Thermal correlation of the spin-½ XY antiferromagnet on the kagome lattice at T = 8

The infinite kagome lattice has sites A, B and C in each cell (x,y). The bonds are A–B, A–B(−1,0), A–C, A–C(0,−1), B–C, B–C(1,−1) and their translates, where a bare letter means cell 0. Each site has Pauli matrices X, Y, Z, and H is the sum of XᵢXⱼ + YᵢYⱼ over bonds. Bound ⟨X₁X₂⟩, where spin 1 is on A and spin 2 is on B, in any equilibrium state at temperature T = 8 that has all of H's symmetries.

Bounds are rounded outwards (lower ones down, upper ones up), unless marked "about". Gaps come from the printed numbers.

In equilibrium no local operator a can lower the free energy, which gives the energy–entropy balance ⟨a†[H,a]⟩/T ≥ ⟨a†a⟩ ln(⟨a†a⟩/⟨aa†⟩). The right side is convex, and so at least its tangent (1 + t)⟨a†a⟩ − c⟨aa†⟩ whenever c ≥ eᵗ.

Number the nearby sites 3 = B(−1,0), 4 = C, 5 = C(0,−1), 6 = A(1,0), 7 = C(1,−1). Then [H, X₁] = −2iZ₁Y₂ − 2iZ₁Y₃ − 2iZ₁Y₄ − 2iZ₁Y₅ and [H, Z₁] = −2iY₁X₂ + 2iX₁Y₂ − 2iY₁X₃ + 2iX₁Y₃ − 2iY₁X₄ + 2iX₁Y₄ − 2iY₁X₅ + 2iX₁Y₅, and so on. Symmetry, with complex conjugation, reduces the averages needed below to m₁ = ⟨X₁X₂⟩, m₂ = ⟨Z₁Z₂⟩, m₃ = ⟨X₂X₃⟩ and m₄ = ⟨X₂X₅⟩. Each inequality is scaled to whole numbers.

For a lower bound:
a = X₁X₂ + Y₁Y₂ − Z₁Z₂ has ⟨a†a⟩ = 3 + 4m₁ − 2m₂, ⟨aa†⟩ = 3 + 4m₁ − 2m₂ and ⟨a†[H,a]⟩ = −64m₁ − 16m₃ − 16m₄, and with t = 0, c = 1 gives −4m₁ − m₃ − m₄ ≥ 0.
a = X₂ + X₁ + iY₁Z₂ + iZ₁Y₂ has ⟨a†a⟩ = 4 + 8m₁ − 4m₂, ⟨aa†⟩ = 4 + 4m₂ and ⟨a†[H,a]⟩ = −8 − 80m₁ + 8m₂ − 16m₃ − 16m₄, and with t = −1/4, c = 11/14 gives −3 − 56m₁ + 25m₂ − 7m₃ − 7m₄ ≥ 0.
a = Z₂ − iX₁Y₂ + iY₁X₂ − Z₁ has ⟨a†a⟩ = 4 − 8m₁ − 4m₂, ⟨aa†⟩ = 4 + 8m₁ − 4m₂ and ⟨a†[H,a]⟩ = 16 − 64m₁ − 16m₂ + 16m₃ + 16m₄, and with t = 1, c = 11/4 gives 5 + 30m₁ − 5m₂ + 2m₃ + 2m₄ ≥ 0.
Added with weights 3, 1, 5, these make 22 + 82m₁ ≥ 0. So m₁ ≥ −11/41, about −0.268.

For an upper bound:
a = X₁X₂ + Y₁Y₂ + Z₁Z₂ has ⟨a†a⟩ = 3 − 4m₁ − 2m₂, ⟨aa†⟩ = 3 − 4m₁ − 2m₂ and ⟨a†[H,a]⟩ = −32m₁ + 16m₃ + 16m₄, and with t = 0, c = 1 gives −2m₁ + m₃ + m₄ ≥ 0.
a = X₂ − X₁ + iY₁Z₂ − iZ₁Y₂ has ⟨a†a⟩ = 4 + 4m₂, ⟨aa†⟩ = 4 − 8m₁ − 4m₂ and ⟨a†[H,a]⟩ = −8 − 48m₁ − 8m₂, and with t = −1/8, c = 23/26 gives −25 − 340m₁ − 209m₂ ≥ 0.
a = Z₂ + iX₁Y₂ − iY₁X₂ − Z₁ has ⟨a†a⟩ = 4 + 8m₁ − 4m₂, ⟨aa†⟩ = 4 − 8m₁ − 4m₂ and ⟨a†[H,a]⟩ = −16 − 96m₁ + 16m₂ − 16m₃ − 16m₄, and with t = −1/4, c = 11/14 gives −13 − 170m₁ + 13m₂ − 14m₃ − 14m₄ ≥ 0.
Added with weights 191, 1, 14, these make −207 − 3102m₁ − 27m₂ − 5m₃ − 5m₄ ≥ 0. As no m exceeds 1 in size, m₁ ≤ −85/1551, about −0.055.

Imposing this for every a on k connected sites, at 12 equally spaced t up to ±0.6875, with stationarity and positive density matrices on k + 1 sites, is a semidefinite program. Gaps are relative to the size of a 14-site cluster's uncertified −0.11.
k | shapes of k sites | unknown averages | m₁ ≥ | m₁ ≤ | gap | time
1 | 1 | 2 | −1.000 | 0.001 | 910% | 0.09 s
2 | 1 | 6 | −0.275 | −0.067 | 189% | 0.1 s
3 | 3 | 52 | −0.147 | −0.078 | 63% | 2 s
The short lower bound above beats the row k = 2, whose grid lacks its t = −1/4, 0 and 1.

At k = 3, the range is [−0.334, 0.624] without the balance inequalities, [−0.273, −0.078] with only the negative t, [−0.147, −0.068] with only the positive t, and [−0.155, −0.077] with four t up to ±0.5625. Leaving out stationarity changes neither end by as much as 0.001. At other temperatures, with the t spaced to suit, it is [−0.033, −0.027] at T = 32, [−0.069, −0.049] at T = 16, [−0.275, −0.108] at T = 4 and [−0.323, −0.133] at T = 2.